The anatomy of a DQG certificate for the H₈⁻ ring at 1.6 Å, (9e, 8o)

The 8 protons lie in order on a regular polygon with the side 1.6 Å. H is the Coulomb Hamiltonian of 9 electrons in the 8 natural orbitals of a ²Ag CASSCF/cc-pVDZ solution. This finite model is defined by its integrals in double precision, and its lower bounds say nothing about the continuum.

Orbitals (D2h labels; main atomic weights):
1 (ag): σ; H1/H3/H5/H7 1s 51%, H2/H4/H6/H8 1s 49%
2 (b₃g): nonbonding; H2/H4/H6/H8 1s 96%
3 (b₁u): σ; H3/H7 1s 51%, H2/H4/H6/H8 1s 48%
4 (b₂u): σ; H1/H5 1s 51%, H2/H4/H6/H8 1s 48%
5 (ag): nonbonding; H1/H3/H5/H7 1s 98%
6 (b₁u): σ*; H2/H4/H6/H8 1s 51%, H3/H7 1s 48%
7 (b₂u): σ*; H2/H4/H6/H8 1s 51%, H1/H5 1s 48%
8 (ag): σ*; H2/H4/H6/H8 1s 51%, H1/H3/H5/H7 1s 48%

The determinant Φ with occupations |22221000⟩ and unpaired spins up lies at −4.0261 hartree. E is H's lowest doublet eigenvalue, in millihartree (mEh) from there, and −E will be called the correlation energy. Which spin and symmetry blocks of the D, Q and G conditions carry the lower bound, and which squares hold its slack?

Energy bounds are rounded outwards (lower ones down, upper ones up). The gaps and percentages that follow come from the printed numbers, except the channels' shares in Φ and Ψ, which are rounded to add up to 100%.

⟨H⟩ is linear in the one- and two-electron density matrices (the moments), so its minimum under conditions that every state obeys is a lower bound, here certified in interval arithmetic. The minimizing moments are called the optimum. With annihilators a, occupations n = a†a and their total N, ⟨B†B⟩ ≥ 0 for any linear combination B of monomials aa (D), a†a† (Q) or a†a (G). For aaa (T1) or a†aa (T2), the three-electron terms cancel in ⟨B†B + BB†⟩ ≥ 0. T2′ is ⟨B†B + CC†⟩ ≥ 0, where C is of type a†aa and B adds single annihilators to it. The moments are averaged over the doublet (Φ's and Ψ's below, too), and obey the sum rules ⟨S²⟩ = 3/4 and ⟨X(N − 9)⟩ = 0 for X = 1 or a†a. So the 9 electrons form 12 singlet and 24 triplet pairs, and the 7 holes 15/2 and 27/2. The singlet operators are P(p,q) = (a_p↑a_q↓ + a_q↑a_p↓)/√2, P(p,p) = a_p↑a_p↓ and C(p,q) = (a†_p↑a_q↑ + a†_p↓a_q↓)/√2, and the triplets are represented by R(p,q) = a_p↑a_q↑ and M(p,q) = a†_p↑a_q↓. Each condition thus splits into a singlet and a triplet channel, which are matrices with a row for each operator.

Full CI (594 ²Ag functions) gives a state Ψ with the leading weights |22221000⟩ 0.755, |22121100⟩ 0.033, |22211010⟩ 0.033, |12221001⟩ 0.015, |21220110⟩ 0.012, |11221110⟩ 0.010 and occupations 1.917, 1.896, 1.888, 1.888, 0.997, 0.160, 0.160, 0.094. Another doublet lies only about 11 mEh higher, so an optimum may resemble a mixture of states more than Ψ. Ψ proves E ≤ −153.28 and is numerically exact, so a lower bound's gap to that is its own slack. DQG gives E ≥ −216.0 in 0.1 s, a gap of 62.72 mEh, or 41% of the correlation energy.

The multipliers found write H − L = Σ w B†B, with L the bound and w ≥ 0 in mEh, up to the sum rules and the spin average. So in Φ the squares add up to −L = 216 mEh. These are the largest, with the leading terms of each normalized B (all such details are uncertified).
block | terms of B that annihilate Φ | its other terms | w | ⟨B†B⟩ in Φ | product
G singlet B₁u | 0.47 C(6,8) − 0.39 C(5,6) − 0.36 C(2,7) + … | −0.18 C(5,3) − 0.14 C(6,5) − 0.13 C(7,2) | 620 | 0.043 | 26.7
G singlet B₂u | 0.47 C(7,8) + 0.39 C(5,7) − 0.36 C(2,6) + … | 0.18 C(5,4) + 0.14 C(7,5) − 0.13 C(6,2) | 620 | 0.043 | 26.7
Q singlet B₁u | 0.67 P†(1,3) − 0.53 P†(3,5) + 0.29 P†(2,4) + … | −0.28 P†(5,6) + 0.19 P†(6,8) | 211 | 0.076 | 16.0
Q singlet B₂u | 0.67 P†(1,4) + 0.53 P†(4,5) + 0.29 P†(2,3) + … | 0.28 P†(5,7) + 0.19 P†(7,8) | 211 | 0.076 | 16.0
That is 40% of the sum.

In Ψ they add up to the gap, and the bound would be exact if every B annihilated Ψ. These are the largest there.
block | terms of B that annihilate Φ | its other terms | w | ⟨B†B⟩ in Ψ | product
G singlet B₁u | 0.47 C(6,8) − 0.39 C(5,6) − 0.36 C(2,7) + … | −0.18 C(5,3) − 0.14 C(6,5) − 0.13 C(7,2) | 620 | 0.012 | 7.44
G singlet B₂u | 0.47 C(7,8) + 0.39 C(5,7) − 0.36 C(2,6) + … | 0.18 C(5,4) + 0.14 C(7,5) − 0.13 C(6,2) | 620 | 0.012 | 7.44
G singlet Ag | 0.55 C(5,8) − 0.41 C(3,6) + 0.41 C(4,7) + … | 0.20 C(5,1) − 0.17 C(3,3) + 0.17 C(4,4) + 0.15 C(8,5) − 0.11 C(6,3) + … | 255 | 0.013 | 3.32
G singlet B₃g | 0.67 C(6,7) − 0.67 C(7,6) − 0.21 C(3,7) + … | 0.13 C(5,2) + … | 35.1 | 0.065 | 2.28
That is 33% of the sum.

Each channel's share of those two sums, over all its squares before rounding, and the bound without it:
channel | rows | in Φ | in Ψ | E ≥ without it | factor on the gap
D singlet | 36 | 12% | 11% | −222.3 | ×1.10
D triplet | 28 | < 1% | 5% | −216.7 | ×1.01
Q singlet | 36 | 33% | 17% | −245.9 | ×1.48
Q triplet | 28 | < 1% | 3% | −216.7 | ×1.01
G singlet | 64 | 40% | 42% | −907 | ×12.0
G triplet | 64 | 15% | 22% | −228.7 | ×1.20

Without the G singlet, the optimum violates G, for example on orbitals 6, 8 [σ*]. Take B₁ = a†₆↑a₈↑ and B₂ = a†₆↓a₈↓.
rounded mean of | Ψ | optimum
B₁†B₁ = (1−n₆↑)n₈↑ = n₈↑ − n₆↑n₈↑ | 0.043 | −0.050
B₂†B₂ = (1−n₆↓)n₈↓ = n₈↓ − n₆↓n₈↓ | 0.043 | −0.050
B₁†B₂ = a†₈↑a₆↑a†₆↓a₈↓ = −a†₆↓a†₈↑a₈↓a₆↑ | 0.011 | −0.170
The last column's −0.050 for B₁ is already impossible, and the cross term makes it worse. For B = B₁ + B₂, ⟨B†B⟩ = −0.050 − 0.050 − 2×0.170 = −0.440, against 0.108 in Ψ.

Without the Q singlet, the optimum violates Q, for example on orbital 2 [nonbonding]. For B = a†₂↑a†₂↓, B†B = (1−n₂↑)(1−n₂↓) = 1 − n₂↑ − n₂↓ + n₂↑n₂↓ has the mean 0.026 in Ψ, but −0.110 in that optimum.

Without the G triplet, the optimum violates G, for example on orbitals 6, 8 [σ*]. For B = a†₆↑a₈↓, B†B = (1−n₆↑)n₈↓ = n₈↓ − n₆↑n₈↓ has the mean 0.032 in Ψ, but −0.008 in that optimum.

Without the D singlet, the optimum violates D, for example on orbitals 2 [nonbonding], 3, 4 [σ] and 6, 7, 8 [σ*]. Take B₁ = a₇↓a₃↑, B₂ = a₆↓a₄↑ and B₃ = a₈↓a₂↑.
rounded mean of | Ψ | optimum
B₁†B₁ = n₃↑n₇↓ | 0.073 | 0.080
B₂†B₂ = n₄↑n₆↓ | 0.073 | 0.080
B₃†B₃ = n₂↑n₈↓ | 0.039 | 0.026
B₁†B₂ = a†₃↑a†₇↓a₆↓a₄↑ | −0.024 | −0.022
B₁†B₃ = a†₃↑a†₇↓a₈↓a₂↑ | −0.012 | −0.032
B₂†B₃ = a†₄↑a†₆↓a₈↓a₂↑ | −0.012 | −0.032
For B = B₁ + B₂ + 2B₃, the last column gives ⟨B†B⟩ = 0.080 + 0.080 + 4×0.026 − 2×0.022 − 4×0.032 − 4×0.032 = −0.036, against 0.158 in Ψ.

Dropping a single symmetry block of G gives these lower bounds, and factors on the gap.
symmetry | rows | singlet | triplet
Ag | 18 | −236.8 (×1.33) | −223.2 (×1.11)
B₃g | 14 | −233.4 (×1.28) | −217.0 (×1.02)
B₁u | 16 | −564 (×6.55) | −221.4 (×1.09)
B₂u | 16 | −564 (×6.55) | −221.4 (×1.09)

Adding three-index channels to DQG, one at a time:
added | rows | E ≥ | gap closed | seconds
T1 doublet | 168 | −186.4 | 47% | 0.3
T1 quartet | 56 | −207.7 | 13% | 0.2
T2′ doublet | 520 | −167.93 | 77% | 1.5
T2′ quartet | 224 | −196.3 | 31% | 0.2
all four | 968 | −166.05 | 80% | 1.2